Eleven impenetrable particles of unequal masses

Point particles of masses 3, 3, 2, 4, 2, 2, 2, 4, 2, 4 and 3 keep that order in a hard box of length 1. H = −Σ(1/mᵢ)∂ᵢ², and ψ vanishes at every contact, so this is a billiard in an 11-simplex. Bound its ground energy E, in units of π².

Bounds are rounded outwards (lower ones down, upper ones up). Percentages come from the printed bounds.

Equal masses m are free fermions with E = 506/m, and adding mass lowers E, so 253/2 ≤ E ≤ 253.

Let s₀, …, s₁₁ be the gaps. Their product φ is positive, and its local energy Hφ/φ, whose minimum is a lower bound (Barta), is 2/(3s₀s₁) + 2/(3s₁s₂) + 1/(s₂s₃) + 1/(2s₃s₄) + 1/(s₄s₅) + 1/(s₅s₆) + 1/(s₆s₇) + 1/(2s₇s₈) + 1/(s₈s₉) + 1/(2s₉s₁₀) + 2/(3s₁₀s₁₁). Apply AM–GM with the weights (8, 5, 8, 4, 7, 6, 7, 4, 8, 4, 8)/69. The resulting monomial is least at s = (8, 13, 13, 12, 11, 13, 13, 11, 12, 12, 12, 8)/138, so π²E ≥ 8×69³/(8¹⁶·11²²·12⁵⁴·13⁵²·14¹⁴·15⁵·16²⁸·24¹⁶)^(1/69), or E ≥ 118.4.

Dropping the kinetic energy of every (k + 1)-th particle turns it into a wall that may stand anywhere. A block between walls costs e/length², and by Hölder the blocks together cost at least (Σ∛e)³. Unequal blocks are triangles and tetrahedra, certified by finite elements. Their e and all cube roots are rounded down.

k | frozen particles | blocks' masses and e | cost
1 | 1, 3, 5, 7, 9, 11 | (3) 1/3; (4) 1/4; (2) 1/2; (4) 1/4; (4) 1/4 | (0.693 + 0.629 + 0.793 + 0.629 + 0.629)³ ≥ 38.37
1 | 2, 4, 6, 8, 10 | (3) 1/3; (2) 1/2; (2) 1/2; (2) 1/2; (2) 1/2; (3) 1/3 | (0.693 + 0.793 + 0.793 + 0.793 + 0.793 + 0.693)³ ≥ 94.69
2 | 1, 4, 7, 10 | (3, 2) 2.062; (2, 2) 5/2; (4, 2) 1.821; (3) 1/3 | (1.272 + 1.357 + 1.221 + 0.693)³ ≥ 93.76
2 | 2, 5, 8, 11 | (3) 1/3; (2, 4) 1.821; (2, 2) 5/2; (2, 4) 1.821 | (0.693 + 1.221 + 1.357 + 1.221)³ ≥ 90.63
2 | 3, 6, 9 | (3, 3) 5/3; (4, 2) 1.821; (2, 4) 1.821; (4, 3) 1.450 | (1.185 + 1.221 + 1.221 + 1.131)³ ≥ 107.7
3 | 1, 5, 9 | (3, 2, 4) 4.873; (2, 2, 4) 5.629; (4, 3) 1.450 | (1.695 + 1.778 + 1.131)³ ≥ 97.59
3 | 2, 6, 10 | (3) 1/3; (2, 4, 2) 5.861; (2, 4, 2) 5.861; (3) 1/3 | (0.693 + 1.802 + 1.802 + 0.693)³ ≥ 124.2
3 | 3, 7, 11 | (3, 3) 5/3; (4, 2, 2) 5.629; (4, 2, 4) 4.446 | (1.185 + 1.778 + 1.644)³ ≥ 97.78
3 | 4, 8 | (3, 3, 2) 5.427; (2, 2, 2) 7; (2, 4, 3) 5.043 | (1.757 + 1.912 + 1.714)³ ≥ 155.9

Each particle moves in k of its k + 1 rows, so E ≥ 38.37 + 94.69 ≥ 133.0, E ≥ (93.76 + 90.63 + 107.7)/2 ≥ 146.0 and E ≥ (97.59 + 124.2 + 97.78 + 155.9)/3 ≥ 158.4. From above, try Πsᵃ, with a power a for each gap.

gap | adjacent Σ1/m | a | Σ(1/m)/(2a − 1) | mean s
s₀ | 1/3 | 5/4 | 2/9 | 3.5/48 = 0.073
s₁ | 1/3 + 1/3 = 2/3 | 3/2 | 1/3 | 4/48 = 0.083
s₂ | 1/3 + 1/2 = 5/6 | 3/2 | 5/12 | 4/48 = 0.083
s₃ | 1/2 + 1/4 = 3/4 | 3/2 | 3/8 | 4/48 = 0.083
s₄ | 1/4 + 1/2 = 3/4 | 3/2 | 3/8 | 4/48 = 0.083
s₅ | 1/2 + 1/2 = 1 | 7/4 | 2/5 | 4.5/48 = 0.094
s₆ | 1/2 + 1/2 = 1 | 7/4 | 2/5 | 4.5/48 = 0.094
s₇ | 1/2 + 1/4 = 3/4 | 3/2 | 3/8 | 4/48 = 0.083
s₈ | 1/4 + 1/2 = 3/4 | 3/2 | 3/8 | 4/48 = 0.083
s₉ | 1/2 + 1/4 = 3/4 | 3/2 | 3/8 | 4/48 = 0.083
s₁₀ | 1/4 + 1/3 = 7/12 | 3/2 | 7/24 | 4/48 = 0.083
s₁₁ | 1/3 | 5/4 | 2/9 | 3.5/48 = 0.073

With Σ(2a + 1) = 48 and the fourth column's sum, Dirichlet's integral gives π²E ≤ 47×46×(749/180)/4. A polynomial factor improves on it:

degree | terms | E ≤ | excess over 158.4 | time
0 | 1 | 227.9 | 44% | 10 ms
1 | 12 | 225.6 | 42% | 10 ms
2 | 78 | 210.4 | 33% | 20 ms
3 | 364 | 205.9 | 30% | 0.3 s

So 158.4 ≤ E ≤ 205.9, where the lower bound is that of k = 3. The last trial state has the mean gaps (0.066, 0.082, 0.088, 0.086, 0.086, 0.095, 0.095, 0.086, 0.086, 0.085, 0.079, 0.066).